Consistent marginals for the Heisenberg chain in a staggered field

Each cell n ∈ ℤ has two spins ½, with Pauli matrices (Xₙ, Yₙ, Zₙ) and (X′ₙ, Y′ₙ, Z′ₙ), and

H = Σₙ [XₙX′ₙ + YₙY′ₙ + X′ₙXₙ₊₁ + Y′ₙYₙ₊₁ + ZₙZ′ₙ + Z′ₙZₙ₊₁ + 0.5 Zₙ − 0.5 Z′ₙ].

Bound the ground-state energy per cell, e, by requiring a cluster's density matrix to look translation invariant.

Gaps and percentages come from the printed, rounded numbers, unless stated otherwise.

On the consecutive sites 1, 1′, 2, 2′ (written 1…2′), sharing each term equally among its copies gives

K = (1/2) (X₁X′₁ + X₂X′₂ + Y₁Y′₁ + Y₂Y′₂ + Z₁Z′₁ + Z₂Z′₂) + X′₁X₂ + Y′₁Y₂ + Z′₁Z₂ + (1/4) (Z₁ + Z₂) − (1/4) (Z′₁ + Z′₂),

whose translates add up to H. The sectors of K begin at −4.44604 for even parity of the number of steps down from all spins up and −3.291 for odd. The lowest is a root of λ⁴ + 4λ³ − 9λ² − 24λ + 32. So e ≥ −4.447 (bounds are verified and rounded outwards). Averaged over translations, the true state has the same reduced density matrix (marginal) on sites 1, 1′ and on 2, 2′, and minimizing ⟨K⟩ under that condition raises the bound to −4.298. To see what matters, each row below requires one more operator to have the same mean on all its copies in the cluster. Each was picked for its gain and simplicity, from up to 13 tried at that step.

operator | copies' means in the previous optimal density matrix | e ≥ | part of the full gain so far
Zₙ | −0.82, −0.54 | −4.366 | 54%
Z′ₙ | 0.48, 0.76 | −4.298 | 100%

The multipliers of these conditions add terms that cancel between translates. Rounded, they give the certificate

K′ = 0.5 X₁X′₁ + 0.5 X₂X′₂ + 0.5 Y₁Y′₁ + 0.5 Y₂Y′₂ + X′₁X₂ + Y′₁Y₂ + 0.5 Z₁Z′₁ + 0.5 Z₂Z′₂ + Z′₁Z₂ − 0.25 Z₁ + 0.75 Z₂ − 0.75 Z′₁ + 0.25 Z′₂.

The sectors of K′ begin at −4.2985 for even parity and −3.728 for odd. So e ≥ −4.299. The last row's −4.298 uses the multipliers before rounding, in a separate certificate.

On sites 1…3, equal shares give −4.393, and equal marginals on 1, 1′, 2 and on 2, 2′, 3 give −4.152.

operator | copies' means in the previous optimal density matrix | e ≥ | part of the full gain so far | lost if only this row is dropped (from unrounded values)
ZₙZ′ₙ | −0.86, −0.65 | −4.305 | 37% | 0.9%
Z′ₙZₙ₊₁ | −0.66, −0.84 | −4.234 | 66% | 0.9%
Zₙ | −0.76, −0.52, −0.76 | −4.192 | 83% | 33%
XₙX′ₙ | −0.552, −0.484 | −4.187 | 85% | 5%
Y′ₙYₙ₊₁ | −0.48, −0.57 | −4.173 | 91% | 5%
YₙY′ₙ | −0.558, −0.485 | −4.164 | 95% | 5%
X′ₙXₙ₊₁ | −0.488, −0.567 | −4.152 | 100% | 5%

Rounded, the multipliers of these conditions give

K″ = 0.2 X₁X′₁ + 0.8 X₂X′₂ + 0.2 Y₁Y′₁ + 0.8 Y₂Y′₂ + 0.8 X′₁X₂ + 0.2 X′₂X₃ + 0.8 Y′₁Y₂ + 0.2 Y′₂Y₃ + 0.35 Z₁Z′₁ + 0.65 Z₂Z′₂ + 0.65 Z′₁Z₂ + 0.35 Z′₂Z₃ − 0.25 Z₁ + Z₂ − 0.25 Z₃ − 0.25 Z′₁ − 0.25 Z′₂.

The sectors of K″ begin at −4.146 for even parity and −4.1544 for odd. So e ≥ −4.155. The last row's −4.152 uses the multipliers before rounding, in a separate certificate.

Matrix-product states of bond dimension χ give e ≤ −4.091 (χ = 2), −4.1131 (χ = 4) and −4.1133 (χ = 8 to 32). The best product state found has −3.0000, so the correlation energy is about 1.1133. The table's three lower bounds impose no condition, equal means for the terms of H, and equal marginals. The gap from the third to −4.1133 is given relative to the correlation energy.

best cluster tried of each length | states | no condition | terms of H | marginals | gap | time
1, 1′, 2 | 8 | −4.577 | −4.577 | −4.577 | 42% | 0.03 s
1…2′ | 16 | −4.447 | −4.298 | −4.298 | 17% | 0.03 s
1…3 | 32 | −4.393 | −4.152 | −4.152 | 3.5% | 0.02 s
1…3′ | 64 | −4.320 | −4.145 | −4.145 | 2.8% | 0.03 s
1…4 | 128 | −4.307 | −4.1214 | −4.1201 | 0.61% | 0.1 s
1…4′ | 256 | −4.267 | −4.1207 | −4.1201 | 0.61% | 0.8 s

Hence −4.1201 ≤ e ≤ −4.1133. The lower bound comes from the marginals on sites 1…4, by a separate certificate that is not printed. On sites 1…4′, operators outside H close 8% of the gap left at −4.1207.

uncertified mean | optimum on 4 spins | on 8 | trial state
XₙX′ₙ | −0.574 | −0.483 | −0.475
YₙY′ₙ | −0.574 | −0.483 | −0.475
X′ₙXₙ₊₁ | −0.574 | −0.483 | −0.475
Y′ₙYₙ₊₁ | −0.574 | −0.483 | −0.475
ZₙZ′ₙ | −0.733 | −0.747 | −0.752
Z′ₙZₙ₊₁ | −0.733 | −0.747 | −0.752
Zₙ | −0.537 | −0.695 | −0.710
Z′ₙ | 0.537 | 0.695 | 0.710

The optimum has entropy under 0.01 bits on sites 1…2′ but 0.94 on 1, 1′, a drop that no translation-invariant state can have. On 1…4′ the drop is 0.78 bits.

With coefficient g on O = −Zₙ + Z′ₙ, equal marginals within sites 1…4 and freshly optimized trial states with χ ≤ 16 give:

g | e ≥ | e ≤ | product state | gap | ⟨O⟩ at the optimum | in the trial state
−0.25 | −3.807 | −3.782 | −2.500 | 2.0% | 1.061 | 1.204
−0.5 | −4.1201 | −4.1133 | −3.0000 | 0.61% | 1.390 | 1.421
−0.75 | −4.4881 | −4.4857 | −3.5000 | 0.24% | 1.540 | 1.549
−1 | −4.88546 | −4.88449 | −4.00000 | 0.11% | 1.633 | 1.636
−1.5 | −5.73309 | −5.73286 | −5.00000 | 0.031% | 1.747 | 1.747